The saturation field of the extended Hubbard model on the decorated honeycomb lattice

Spin-½ electrons move on an infinite two-dimensional lattice with sites A, B, C, D and E in each cell. Each cell's bonds, with the far end's cell offset in brackets, are A–C, B–C, B–D, B–E, D–A(1,0), E–A(0,1). Coordination numbers are 3 for A and B, and 2 for C, D and E.

  H = Σ_bonds [−t T_ij + V q_i q_j] + Σ_sites (U/2) q_i²,

with T_ij = Σ_σ (c†_iσ c_jσ + h.c.) and q_i = n_i − 1. Here t = 1, V = 1.5 and U = 6. There is n = 1 electron per site. A field adds −ω times the total Sᶻ. What is the least ω = ω_c at which the state with all spins up is a ground state?

Bounds are rounded outwards (lower ones down, upper ones up), and Lanczos's values of Δ up. Percentages come from the printed bounds.

A lower bound on ω_c. The polarized state cannot hop, and is an eigenstate of H with energy 0 per site. If one flipped spin changes H by Δ, a dilute gas of them wins for ω < −Δ. Apply 3 S⁻_A + 3 S⁻_B − 2 S⁻_C − 2 S⁻_D − 2 S⁻_E, summed over the cells R with phase exp(ik·R) at k = (0, 0). Lanczos's recursion from this state has the diagonal elements 0, 4.5, 6, 6, 6 and squared couplings 10, 6, 16/3, 20/3. Two vectors give Δ = 2.25 − √(5.0625 + 10) ≤ −1.6310, and further ones −1.8059, −1.8236 and −1.8260.
A larger basis has every configuration, up to translation, that H reaches in a few steps from a flip within one site. With 143 of them, the lowest Δ is about −1.826 at k = (0, 0), −1.778 at (0, π/2), −1.691 at (0, π), −1.762 at (π/3, −π/3), −1.804 at (π/3, π/3), −1.610 at (2π/3, −2π/3) and −1.744 at (2π/3, 2π/3). At k = (0, 0) the proved bounds are:
steps | configurations | ω_c is at least
1 | 17 | 1.6310
2 | 35 | 1.8059
3 | 59 | 1.8238
4 | 95 | 1.8260
6 | 203 | 1.8263
Going on to 737 configurations adds nothing at this precision.
The flip can also fall apart. A hole at k = (0, 0) changes H by at most 0.5506, and a distant down electron at k = (0, 0) by at most 0.5506, which together prove nothing.

An upper bound. Spread the terms of one cell of H − ωSᶻ over equivalent places in a cluster operator h. The whole is then a positive sum of symmetric copies of h, so if all spins up is lowest in each, it is an exact ground state. The table has the least ω for which this was proved, with each type of term's total shared equally and with the shares optimized. The equivalent sites are A ~ B and C ~ D ~ E. Sites are named by position, so B10 is site B of cell (1,0).
row | sites | bonds | equal weights | optimized | excess over 1.8263 | seconds
(a) | A00 C00 | 1 | 3.844 | 3.844 | 110% | <0.1
(b) | B00 C00 D00 | 2 | 3.016 | 3.016 | 65% | <0.1
(c) | A00 B00 C00 | 2 | 2.745 | 2.745 | 50% | <0.1
(d) | B00 C00 D00 E00 | 3 | 2.528 | 2.528 | 38% | <0.1
(e) | A00 B00 C00 D00 E00 | 4 | 3.224 | 2.071 | 13% | 0.3
(f) | A00 B00 C00 D00 E00 A01 | 5 | 3.281 | 1.962 | 7.4% | 0.8
(g) | B01 C01 D01 E01 E10 A11 C11 | 6 | 2.505 | 1.986 | 8.7% | 2
(h) | A00 B00 C00 D00 E00 A01 A10 | 6 | 3.170 | 1.903 | 4.2% | 2

Row (a), with sites numbered from 1 as listed, has bonds 12. At ω = 3.85, take
  h = −6 T_12 + 6 q_1² + 9 q_2² + 9 q_1 q_2 − 7.7 Sᶻ_1 − 11.55 Sᶻ_2.
All spins up has −9.625. With Sᶻ lower by ½, 1, 3/2, … the lowest levels exceed that by about 5.83, 0.01, 15.91, 19.25. So ω_c ≤ 3.85. The table's 3.844 has a separate certificate, not shown, with less rounded coefficients.

Row (b) has bonds 12 13. At ω = 3.02, take
  h = −6(T_12 + T_13)/2 + 6 q_1² + 9(q_2² + q_3²)/2 + 9(q_1 q_2 + q_1 q_3)/2 − 6.04 Sᶻ_1 − 9.06(Sᶻ_2 + Sᶻ_3)/2.
All spins up has −7.55. The levels exceed that by about 3.50, 0.007, 4.79, 4.27, 13.45, 15.10. So ω_c ≤ 3.02. The table's 3.016 has a separate certificate.

Row (e) has bonds 13 23 24 25. At ω = 2.08, take
  h = −2.023 T_13 − 2.703 T_23 − 1.274(T_24 + T_25)/2 − 0.242 q_1² + 6.242 q_2² + 7.53 q_3² + 1.47(q_4² + q_5²)/2 − 1.263 q_1 q_3 + 2.5 q_2 q_3 + 7.763(q_2 q_4 + q_2 q_5)/2 − 1.411 Sᶻ_1 − 2.749 Sᶻ_2 − 4.919 Sᶻ_3 − 1.321(Sᶻ_4 + Sᶻ_5)/2.
All spins up has −5.2. The levels exceed that by about 0.005, 0.01, 0.16, 0.02, 0.51, 1.02, 2.48, 3.22, 8.72, 10.40. So ω_c ≤ 2.08. The table's 2.071 has a separate certificate.

Row (f) has bonds 13 23 24 25 56. At ω = 1.97, take
  h = −2.326(T_13 + T_56)/2 − 3.416(T_23 + T_25)/2 − 0.258 T_24 + 0.084(q_1² + q_6²)/2 + 5.916 q_2² + 8.655(q_3² + q_5²)/2 + 0.345 q_4² − 1.234(q_1 q_3 + q_5 q_6)/2 + 5.541(q_2 q_3 + q_2 q_5)/2 + 4.693 q_2 q_4 − 1.535(Sᶻ_1 + Sᶻ_6)/2 − 2.405 Sᶻ_2 − 5.652(Sᶻ_3 + Sᶻ_5)/2 − 0.258 Sᶻ_4.
All spins up has −4.925. The levels exceed that by about 0.14, 0.006, 0.01, 0.08, 0.17, 0.36, 1.13, 1.50, 4.24, 5.06, 9.01, 9.85. So ω_c ≤ 1.97. The table's 1.962 has a separate certificate.

Row (h) is best, and equal weights reach only 2.505. Result: 1.8263 ≤ ω_c ≤ 1.903. So no larger complex can lie more than 0.0767 per flip below the best of the trial states. The upper bound comes from row (h), by a separate certificate that is not shown.